Anticommuting sets for a compass model in a field on an infinite chain of corner-sharing tetrahedra

Each site has a spin ½ with Pauli matrices X, Y, Z, and a string is a product of these. H is the sum of h over all shifts of the site numbers by multiples of 3. Enclose the ground-state energy per cell, e₀, for
  (a) h = −2Y₁Y₂ − 2X₁X₃ − 2Z₁Z₄ − Z₂Z₃ − X₂X₄ − Y₃Y₄ − 2Z₁ − 2Z₂ − 2Z₃
  (b) h = −X₁X₂ − Z₁Z₃ − X₁X₄ − X₂X₃ − Y₂Y₄ − Z₃Z₄ − Y₁ − Y₂ − Y₃

Bounds are rounded outwards (lower ones down, upper ones up). Percentages come from the rounded numbers as printed.

(a) Giving each term its own lowest eigenvalue, e₀ ≥ −15. After averaging the state over shifts, a string and its shifts have the same mean. These terms anticommute:
  Y₁Y₂ with X₁X₃, Z₁Z₄, Z₂Z₃, X₂X₄, Z₁, Z₂
  X₁X₃ with Z₁Z₄, Z₂Z₃, Y₃Y₄, Z₁, Z₃
  Z₁Z₄ with X₂X₄, Y₃Y₄, Y₄Y₅, X₄X₆
  Z₂Z₃ with X₂X₄, Y₃Y₄
  X₂X₄ with Y₃Y₄, Z₂, Y₄Y₅, Z₄Z₇, Z₄
  Y₃Y₄ with Z₃, X₄X₆, Z₄Z₇, Z₄
A sum Σ aP of mutually anticommuting strings squares to Σ a², so it is at least −√(Σ a²). Splitting the terms into such groups,
  −2Z₁ − 2Y₁Y₂ − 2X₁X₃ ≥ −√(4 + 4 + 4) = −2√3
  −X₂X₄ − 2Z₁Z₄ − Y₃Y₄ ≥ −√(1 + 4 + 1) = −√6
  −2Z₂ − 2Z₃ − Z₂Z₃ ≥ −5 (term by term)
and e₀ ≥ −5 − 2√3 − √6 ≥ −10.9136.

Putting a = ⟨P⟩ gives Σ⟨P⟩² ≤ 1 on any such set. These inequalities can be added with weights, even where the sets overlap. The weighted sets
  2 × {Y₁Y₂, X₁X₃, Z₁}
  1 × {Y₁Y₂, X₁X₃, Z₂Z₃}
  2 × {Y₁Y₂, X₂X₄, Z₂}
  1 × {Y₁Y₂, Z₁Z₄, X₂X₄}
  1 × {X₁X₃, Z₁Z₄, Y₃Y₄}
  2 × {X₁X₃, Y₃Y₄, Z₃}
add up to 6⟨Y₁Y₂⟩² + 6⟨X₁X₃⟩² + 2⟨Z₁Z₄⟩² + ⟨Z₂Z₃⟩² + 3⟨X₂X₄⟩² + 3⟨Y₃Y₄⟩² + 2⟨Z₁⟩² + 2⟨Z₂⟩² + 2⟨Z₃⟩² ≤ 9. By Cauchy–Schwarz, with each squared coupling divided by its coefficient in that sum,
  ⟨h⟩² ≤ 9·(4/6 + 4/6 + 4/2 + 1 + 1/3 + 1/3 + 4/2 + 4/2 + 4/2) = 99,
so e₀ ≥ −3√11 ≥ −9.9499.

For an upper bound, take the state (unnormalized, with Z = 1 on ↑), repeated every three sites:
  7|↑↑↑⟩ + |↓↑↓⟩ − |↓↓↑⟩ on sites 1, 2 and 3, with ⟨X₁⟩ = ⟨Y₁⟩ = ⟨X₂⟩ = ⟨Y₃⟩ = 0, ⟨Z₁⟩ = ⟨Z₂Z₃⟩ = 47/51, ⟨Z₂⟩ = ⟨Z₃⟩ = 49/51, ⟨X₁X₃⟩ = ⟨Y₁Y₂⟩ = 14/51
A term's mean is the product of its parts' means in the blocks. This gives ⟨h⟩ = −2·(14/51) − 2·(14/51) − 2·(47/51)·(47/51) − 47/51 − 2·(47/51) − 2·(49/51) − 2·(49/51) ≤ −9.4044.

Hence −9.9499 ≤ e₀ ≤ −9.4044, a gap of 5.8% of the trial energy's depth below the spectrum's mean (at 0). A ring of 12 sites gives −9.557 (uncertified).

(b) Term by term, e₀ ≥ −9. These terms anticommute:
  X₁X₂ with Z₁Z₃, Y₂Y₄, Y₁, Y₂
  Z₁Z₃ with X₁X₄, X₂X₃, Y₁, Y₃
  X₁X₄ with Y₂Y₄, Z₃Z₄, Y₁, Z₄Z₆, Y₄
  X₂X₃ with Y₂Y₄, Z₃Z₄, Y₂, Y₃
  Y₂Y₄ with Z₃Z₄, X₄X₅, Z₄Z₆, X₄X₇
  Z₃Z₄ with Y₃, X₄X₅, X₄X₇, Y₄
Grouping the terms,
  −X₁X₂ − Y₂ ≥ −√(1 + 1) = −√2
  −X₂X₃ − Z₁Z₃ − Y₃ ≥ −√(1 + 1 + 1) = −√3
  −X₁X₄ − Z₃Z₄ − Y₂Y₄ ≥ −√(1 + 1 + 1) = −√3
  −Y₁ ≥ −1
and e₀ ≥ −1 − √2 − 2√3 ≥ −5.8784.

The weighted sets
  2 × {X₁X₂, Y₂}
  1 × {X₂X₃, Y₂}
  3 × {X₁X₂, Z₁Z₃, Y₁}
  2 × {Z₁Z₃, X₂X₃, Y₃}
  1 × {Z₁Z₃, X₁X₄, Y₁}
  2 × {X₂X₃, Z₃Z₄, Y₃}
  4 × {X₁X₄, Y₂Y₄, Z₃Z₄}
add up to 5⟨X₁X₂⟩² + 6⟨Z₁Z₃⟩² + 5⟨X₁X₄⟩² + 5⟨X₂X₃⟩² + 4⟨Y₂Y₄⟩² + 6⟨Z₃Z₄⟩² + 4⟨Y₁⟩² + 3⟨Y₂⟩² + 4⟨Y₃⟩² ≤ 15. By Cauchy–Schwarz,
  ⟨h⟩² ≤ 15·(1/5 + 1/6 + 1/5 + 1/5 + 1/4 + 1/6 + 1/4 + 1/3 + 1/4) = 121/4,
so e₀ ≥ −11/2 = −5.5.

For an upper bound, start from the state with Y₁ = Y₂ = Y₃ = 1, repeated every three sites. With c = cos θ and s = sin θ, U = exp(iθG/2) has U†PU = cP + i·sPG if P anticommutes with G. Apply U, with all its repeats, in turn for
  G = Z₃X₄, c₁ = 24/25, s₁ = −7/25
  G = Z₁X₃, c₂ = 12/13, s₂ = −5/13
  G = X₂Z₃, c₃ = 24/25, s₃ = 7/25
Only products of the fixed strings have nonzero means in the starting state, so ⟨X₁X₂⟩ = 0, ⟨Z₁Z₃⟩ = −c₁s₂ = 24/65, ⟨X₁X₄⟩ = c₁s₁c₂s₂ = 2016/21125, ⟨X₂X₃⟩ = c₁c₂s₃ = 2016/8125, ⟨Y₂Y₄⟩ = ⟨Y₃⟩ = c₁c₂c₃ = 6912/8125, ⟨Z₃Z₄⟩ = −s₁c₂ = 84/325, ⟨Y₁⟩ = c₁c₂ = 288/325, ⟨Y₂⟩ = c₃ = 24/25. This gives ⟨h⟩ = −24/65 − 2016/21125 − 2016/8125 − 6912/8125 − 84/325 − 288/325 − 24/25 − 6912/8125 ≤ −4.5188.

Hence −5.5 ≤ e₀ ≤ −4.5188, a gap of 22% of the trial energy's depth below the spectrum's mean (at 0). A ring of 12 sites gives −4.659.